Zero-range trimers of two identical ³⁹K bosons and one ¹⁷⁴Yb atom

Two identical ³⁹K bosons and one ¹⁷⁴Yb atom are at rest in the continuum, with orbital angular momentum L = 0. Units are such that ħ²/2m = 1 and 13/58. The ³⁹K–¹⁷⁴Yb and ³⁹K–³⁹K pairs have zero-range s-wave forces, which act only while the third particle's wave number q is below Λ = 1. The scattering length is a₁ = −50, −100, −3000, ∞, 1000, 200 or 40 for the first, with a₂ = 30. Enclose the trimers' energies E = −B.

Bounds and ranges are rounded outwards (lower ends down, upper ends up), with λ and each entry of Schur's maximum rounded up. Percentage excesses come from the printed bounds.

Counting levels. Below the dimer threshold, the number of levels under −B equals the number of eigenvalues above 1 of the Skorniakov–Ter-Martirosian kernel K(q, q′) on 0 < q < Λ (Birman–Schwinger). With k = ħ²/2m, a pair ij and its spectator l have kinetic energy κp² + νq², where κ = kᵢ + kⱼ and ν = kₗ + kᵢkⱼ/κ, and d(q) is the pair's inverse scattering amplitude. Passing a particle k from a pair κ to a pair κ′ contributes w/(π sin φ) times the Legendre function Q₀(z) = artanh(1/z), where sin φ = k/√(κκ′) and w counts the exchanges:
³⁹K–¹⁷⁴Yb has κ = 71/58 and ν = 84/71, so d₁(q) = √(0.9665q² + (58/71)B) − 1/a₁;
³⁹K–³⁹K has κ = 2 and ν = 21/29, so d₂(q) = √((21/58)q² + (1/2)B) − 1/a₂;
w = 1 and sin φ ≈ 0.1831 give K₁₁ ≈ 1.738 Q₀[((71/58)q² + (71/58)q′² + B)/((13/29)qq′)]/√(d₁(q) d₁(q′));
w = √2 and sin φ ≈ 0.6391 give K₁₂ ≈ 0.7044 Q₀[(2q² + (71/58)q′² + B)/(2qq′)]/√(d₁(q) d₂(q′)).
K is symmetric, and its other blocks vanish. These decimals are rounded, and everything is calculated from the unrounded κ, ν and sin φ.

Scale invariance. At B = 1/a = 0 and without the cut-off, each block multiplies q^(is − 1/2) by 2w sinh(φs)/[s sin 2φ cosh(πs/2)], with q measured in units of √κ. At s = 0 these form the matrix [1.0230, 1.9948; 1.9948, 0], whose top eigenvalue is at most λ = 2.571. It falls to 1 at s₀ ∈ [1.06447, 1.06448], so when every a is infinite there is an Efimov tower, with energy ratios tending to exp(2π/s₀) ≈ 366.0. Since Q₀ is positive and falls as B grows, Schur's test rules out levels below −B if d(q) ≥ λq√(ν/κ) for all q < Λ. Take a₁ = 40, where the threshold is at B ≈ 0.002222. The worst q is Λ, so B ≤ max of κ(λΛ√(ν/κ) + 1/a)² − νΛ², that is of 6.80 and 4.28.

Sharper tests. A trace of K² or K⁴ below 1 also excludes levels. For two-sided bounds, K is interpolated at n Gauss points on each of about 5 panels (more at shallower depths). Analyticity bounds the error in the Hilbert–Schmidt norm by a δ ∝ 3⁻ⁿ, and no eigenvalue moves by more. For the lowest level:
test | B ≥ | B ≤ | its excess over the best lower bound | time
Schur's test | – | 6.80 | 9336% | <0.01 s
tr K² < 1 | – | 0.119 | 65% | 0.06 s
tr K⁴ < 1 | – | 0.0799 | 11% | 0.05 s
n = 7, δ ≈ 0.091 | 0.048 | 0.11 | 53% | 0.07 s
n = 10, δ ≈ 0.0034 | 0.0710 | 0.0731 | 1.4% | 0.07 s
n = 14, δ ≈ 4.2×10⁻⁵ | 0.072048 | 0.072075 | 0.019% | 0.1 s
n = 19, δ ≈ 1.7×10⁻⁷ | 0.07206125 | 0.07206148 | 0.00032% | 0.1 s
At that level K's largest eigenvalues in size are about 1.000, −0.609, 0.174, −0.113 and 0.032; all but the 1 are slack in the traces. The leading eigenvector is 62% ³⁹K–¹⁷⁴Yb and 38% ³⁹K–³⁹K. As the depth below threshold shrinks, the three highest eigenvalues rise (uncertified; the trace runs over all, unrounded):
depth | first | second | third | tr K²
7 | 0.0316 | 9.1×10⁻⁵ | 3.8×10⁻⁷ | 0.001362
0.7 | 0.3305 | 0.0155 | 0.00092 | 0.1487
0.07 | 0.9993 | 0.1737 | 0.0316 | 1.413
0.007 | 1.624 | 0.5113 | 0.1501 | 4.062
0.0007 | 2.094 | 0.8429 | 0.2979 | 7.396
7×10⁻⁶ | 2.410 | 1.040 | 0.3870 | 10.41
7×10⁻⁸ | 2.444 | 1.058 | 0.3950 | 10.78

The spectrum, with n = 19 (14 for the last column) and up to five levels. Depths are measured from the threshold.
a₁ | threshold B | depths of the levels | any other is shallower than
−50 | 0.002222 | [0.05597, 0.05598] | 2×10⁻⁷
−100 | 0.002222 | [0.05888, 0.05889] | 2×10⁻⁷
−3000 | 0.002222 | [0.06178, 0.06179] | 2×10⁻⁷
∞ | 0.002222 | [0.06188, 0.06189] | 2×10⁻⁷
1000 | 0.002222 | [0.06219, 0.06220] | 2×10⁻⁷
200 | 0.002222 | [0.06342, 0.06343] | 2×10⁻⁷
40 | 0.002222 | [0.06983, 0.06984]; [5.773×10⁻⁵, 5.774×10⁻⁵] | 2×10⁻⁷